From D towards DQG, one inequality at a time: diborane (B₂H₆) with B1–H3 and B1–H4 and B2–H5 and B2–H6 at 2.4 Å, (8e, 8o)

The model geometry is D2h, with these bond lengths in Å: B1–H1, B1–H2, B2–H1, B2–H2 1.32; B1–H3, B1–H4, B2–H5, B2–H6 1.20. Angles: B2–H1–B1 83°, H3–B1–H1 109°. Dihedrals: B2–H1–B1–H2 0°, H3–B1–H1–B2 about 113°. From there B1–H3, B1–H4, B2–H5 and B2–H6 are set to 2.4 Å, the pieces moving rigidly. H is the Coulomb Hamiltonian of 8 electrons in the 8 natural orbitals of a ¹Ag CASSCF/cc-pVDZ solution, with 4 inner orbitals (2 ag, 1 b₁u, 1 b₂u) kept full. This finite model is defined by its integrals in double precision, and its lower bounds say nothing about the continuum.

Orbitals (D2h labels; main atomic weights):
1 (b₁u): σ(B–H); B 2s 48%, H3/H4/H5/H6 1s 29%
2 (b₃u): σ(B–H); B 2p 55%, H3/H4/H5/H6 1s 45%
3 (ag): σ(B–H); H3/H4/H5/H6 1s 53%, B 2p 26%
4 (b₂g): σ(B–H); H3/H4/H5/H6 1s 77%, B 2p 22%
5 (b₁u): σ*(B–H); H3/H4/H5/H6 1s 71%, B 2s 22%
6 (b₃u): σ*(B–H); H3/H4/H5/H6 1s 55%, B 2p 45%
7 (ag): σ*(B–H); H3/H4/H5/H6 1s 47%, B 2p 28%
8 (b₂g): σ*(B–H); B 2p 77%, H3/H4/H5/H6 1s 22%

The determinant Φ with occupations |22220000⟩ lies at −52.1275 hartree. E is H's lowest singlet eigenvalue, in millihartree (mEh) from there, and −E will be called the correlation energy. Starting from the D lower bound, how much does each short violated inequality of type Q or G buy?

Energy bounds are rounded outwards (lower ones down, upper ones up). The gaps and percentages that follow come from the printed numbers.

⟨H⟩ is linear in the one- and two-electron density matrices (the moments), so its minimum under conditions that every state obeys is a lower bound, here certified in interval arithmetic. The minimizing moments are called the optimum. With annihilators a, occupations n = a†a and their total N, ⟨B†B⟩ ≥ 0 for any linear combination B of monomials aa (D), a†a† (Q) or a†a (G). The moments are spin-invariant, and obey the sum rules ⟨X(N − 8)⟩ = ⟨XS_z⟩ = 0 for X = 1 or a†a.

Full CI (468 ¹Ag functions) gives a state Ψ with the leading weights |22220000⟩ 0.508, |22111100⟩ 0.066, |21211010⟩ 0.049, |22202000⟩ 0.044, |21120110⟩ 0.027, |12121010⟩ 0.024 and occupations 1.808, 1.728, 1.698, 1.557, 0.447, 0.320, 0.307, 0.135. With such a weight, Φ may lie well above the Hartree–Fock determinant, which would make relative gaps look smaller. Ψ proves E ≤ −267.2 and is numerically exact, so a lower bound's gap to that is its own slack. D gives E ≥ −2151.0, a gap of 705% of the correlation energy, and DQG gives E ≥ −291.1 (8.9%, in 0.1 s). Each step below finds a few monomials that expose a violation in the last optimum, imposes the condition on all their combinations (a small block of its matrix), and minimizes again. Progress is given as a share of the way from D to DQG. Moments are uncertified, and those of the D optimum include the occupations 3.363, 0.357, 3.385, 0.346, 0.251, 0.029, 0.229, 0.040.

Step 1. The optimum violates G on orbitals 1, 3 [σ(B–H)]. Take B₁ = a†₁↑a₃↓ and B₂ = a†₃↑a₁↓.
rounded mean of | Ψ | D
B₁†B₁ = (1−n₁↑)n₃↓ = n₃↓ − n₁↑n₃↓ | 0.061 | −0.825
B₂†B₂ = n₁↓(1−n₃↑) = n₁↓ − n₁↓n₃↑ | 0.116 | −0.836
B₁†B₂ = a†₃↓a₁↑a†₃↑a₁↓ = −a†₃↑a†₃↓a₁↓a₁↑ | −0.021 | 4.161
The last column's −0.836 for B₂ is already impossible, and the cross term makes it worse. For B = B₁ − B₂, ⟨B†B⟩ = −0.825 − 0.836 − 2×4.161 = −9.983, against 0.219 in Ψ. Then E ≥ −2075.0, up by 76.0, and 4.1% of the way.

Step 2. The optimum violates G on orbitals 1, 2, 3, 4 [σ(B–H)]. Take B₁ = a†₃↑a₂↓ and B₂ = a†₁↑a₄↓.
rounded mean of | Ψ | after step 1
B₁†B₁ = n₂↓(1−n₃↑) = n₂↓ − n₂↓n₃↑ | 0.104 | −0.260
B₂†B₂ = (1−n₁↑)n₄↓ = n₄↓ − n₁↑n₄↓ | 0.053 | −0.359
B₁†B₂ = a†₂↓a₃↑a†₁↑a₄↓ = −a†₁↑a†₂↓a₄↓a₃↑ | −0.024 | 1.838
The last column's −0.359 for B₂ is already impossible, and the cross term makes it worse. For B = B₁ − B₂, ⟨B†B⟩ = −0.260 − 0.359 − 2×1.838 = −4.295, against 0.205 in Ψ. Then E ≥ −1896.7, up by 178.3, and 14% of the way.

Step 3. The optimum violates G on orbitals 1, 3 [σ(B–H)] and 5, 7 [σ*(B–H)]. Take B₁ = a†₃↑a₇↓ and B₂ = a†₁↑a₅↓.
rounded mean of | Ψ | after step 2
B₁†B₁ = (1−n₃↑)n₇↓ = n₇↓ − n₃↑n₇↓ | 0.046 | −0.193
B₂†B₂ = (1−n₁↑)n₅↓ = n₅↓ − n₁↑n₅↓ | 0.033 | −0.333
B₁†B₂ = a†₇↓a₃↑a†₁↑a₅↓ = −a†₁↑a†₇↓a₅↓a₃↑ | −0.018 | −1.506
The last column's −0.333 for B₂ is already impossible, and the cross term makes it worse. For B = B₁ + B₂, ⟨B†B⟩ = −0.193 − 0.333 − 2×1.506 = −3.538, against 0.043 in Ψ. Then E ≥ −1859.6, up by 37.1, and 16% of the way.

Step 4. The optimum violates G on orbitals 2, 4 [σ(B–H)]. Take B₁ = a†₄↓a₂↓ and B₂ = a†₂↑a₄↑.
rounded mean of | Ψ | after step 3
B₁†B₁ = n₂↓(1−n₄↓) = n₂↓ − n₂↓n₄↓ | 0.193 | −0.318
B₂†B₂ = (1−n₂↑)n₄↑ = n₄↑ − n₂↑n₄↑ | 0.108 | −0.318
B₁†B₂ = a†₂↓a₄↓a†₂↑a₄↑ = a†₂↑a†₂↓a₄↓a₄↑ | 0.035 | −0.969
The last column's −0.318 for B₁ is already impossible, and the cross term makes it worse. For B = B₁ + B₂, ⟨B†B⟩ = −0.318 − 0.318 − 2×0.969 = −2.574, against 0.371 in Ψ. Then E ≥ −1845.8, up by 13.8, and 16% of the way.

Step 5. The optimum violates G on orbitals 4 [σ(B–H)] and 7 [σ*(B–H)]. For B = a†₄↑a₇↑, B†B = (1−n₄↑)n₇↑ = n₇↑ − n₄↑n₇↑ has the mean 0.065 in Ψ, but −0.707 in that optimum. Then E ≥ −1821.2, up by 24.6, and 18% of the way.

Step 6. The optimum violates G on orbitals 1, 3 [σ(B–H)]. Take B₁ = a†₃↑a₁↑ and B₂ = a†₃↓a₁↓.
rounded mean of | Ψ | after step 5
B₁†B₁ = n₁↑(1−n₃↑) = n₁↑ − n₁↑n₃↑ | 0.137 | −0.152
B₂†B₂ = n₁↓(1−n₃↓) = n₁↓ − n₁↓n₃↓ | 0.137 | −0.152
B₁†B₂ = a†₁↑a₃↑a†₃↓a₁↓ = −a†₁↑a†₃↓a₃↑a₁↓ | 0.021 | −0.526
The last column's −0.152 for B₁ is already impossible, and the cross term makes it worse. For B = B₁ + B₂, ⟨B†B⟩ = −0.152 − 0.152 − 2×0.526 = −1.356, against 0.316 in Ψ. Then E ≥ −1818.8, up by 2.4, and 18% of the way.

Step 7. The optimum violates G on orbitals 2, 4 [σ(B–H)] and 5, 7 [σ*(B–H)]. Take B₁ = a†₂↑a₅↑ and B₂ = a†₄↓a₇↓.
rounded mean of | Ψ | after step 6
B₁†B₁ = (1−n₂↑)n₅↑ = n₅↑ − n₂↑n₅↑ | 0.060 | 0.098
B₂†B₂ = (1−n₄↓)n₇↓ = n₇↓ − n₄↓n₇↓ | 0.065 | 0.000
B₁†B₂ = a†₅↑a₂↑a†₄↓a₇↓ = −a†₄↓a†₅↑a₇↓a₂↑ | −0.003 | 0.634
In the last column B₂ has a mean square of about zero, which by Cauchy–Schwarz leaves no room for such a cross term. For B = B₁ − B₂, ⟨B†B⟩ = 0.098 + 0.000 − 2×0.634 = −1.170, against 0.131 in Ψ. Then E ≥ −1805.7, up by 13.1, and 19% of the way.

Step 8. The optimum violates G on orbitals 1, 4 [σ(B–H)]. Take B₁ = a†₄↓a₁↓ and B₂ = a†₁↑a₄↑.
rounded mean of | Ψ | after step 7
B₁†B₁ = n₁↓(1−n₄↓) = n₁↓ − n₁↓n₄↓ | 0.202 | 0.183
B₂†B₂ = (1−n₁↑)n₄↑ = n₄↑ − n₁↑n₄↑ | 0.077 | −0.101
B₁†B₂ = a†₁↓a₄↓a†₁↑a₄↑ = a†₁↑a†₁↓a₄↓a₄↑ | 0.024 | −1.027
The last column's −0.101 for B₂ is already impossible, and the cross term makes it worse. For B = B₁ + B₂, ⟨B†B⟩ = 0.183 − 0.101 − 2×1.027 = −1.972, against 0.327 in Ψ. Then E ≥ −1794.9, up by 10.8, and 19% of the way.

Step 9. The optimum violates G on orbitals 1, 2 [σ(B–H)] and 5 [σ*(B–H)]. Take B₁ = a†₁↑a₂↓ and B₂ = a†₅↑a₂↓.
rounded mean of | Ψ | after step 8
B₁†B₁ = (1−n₁↑)n₂↓ = n₂↓ − n₁↑n₂↓ | 0.065 | 0.027
B₂†B₂ = n₂↓(1−n₅↑) = n₂↓ − n₂↓n₅↑ | 0.692 | −0.138
B₁†B₂ = −n₂↓a†₅↑a₁↑ | −0.006 | 0.665
The last column's −0.138 for B₂ is already impossible, and the cross term makes it worse. For B = B₁ − B₂, ⟨B†B⟩ = 0.027 − 0.138 − 2×0.665 = −1.441, against 0.769 in Ψ. Then E ≥ −1780.8, up by 14.1, and 20% of the way.

Step 10. The optimum violates G on orbitals 1, 3 [σ(B–H)] and 5, 7 [σ*(B–H)]. Take B₁ = a†₇↑a₅↑ and B₂ = a†₁↑a₃↑.
rounded mean of | Ψ | after step 9
B₁†B₁ = n₅↑(1−n₇↑) = n₅↑ − n₅↑n₇↑ | 0.191 | 0.391
B₂†B₂ = (1−n₁↑)n₃↑ = n₃↑ − n₁↑n₃↑ | 0.082 | 0.046
B₁†B₂ = a†₅↑a₇↑a†₁↑a₃↑ = a†₁↑a†₅↑a₇↑a₃↑ | 0.033 | 0.694
In the last column the cross term's size exceeds the Cauchy–Schwarz limit √(0.391×0.046) = 0.134. For B = B₁ − B₂, ⟨B†B⟩ = 0.391 + 0.046 − 2×0.694 = −0.951, against 0.207 in Ψ. Then E ≥ −1767.1, up by 13.7, and 21% of the way.

Some later steps, taken in the same way:
step | type | the block's lowest eigenvalue | E ≥ | of the way | gap over −E
15 | G | −0.44 | −1668.3 | 26% | 524%
20 | G | −0.38 | −1621.4 | 28% | 507%
30 | G | −0.34 | −1537.2 | 33% | 475%
40 | G | −0.17 | −1488.2 | 36% | 457%

At step 10, withdrawing the block of step 1, 2, 3, 4, 5, 6, 7, 8, 9 or 10 would cost 49.6, 131.3, 20.6, 54.2, under 0.1, under 0.1, 27.0, 22.0, 16.2 or 13.7 mEh. After step 40, the whole matrices still have an eigenvalue of −0.34 in Q and −2.5 in G.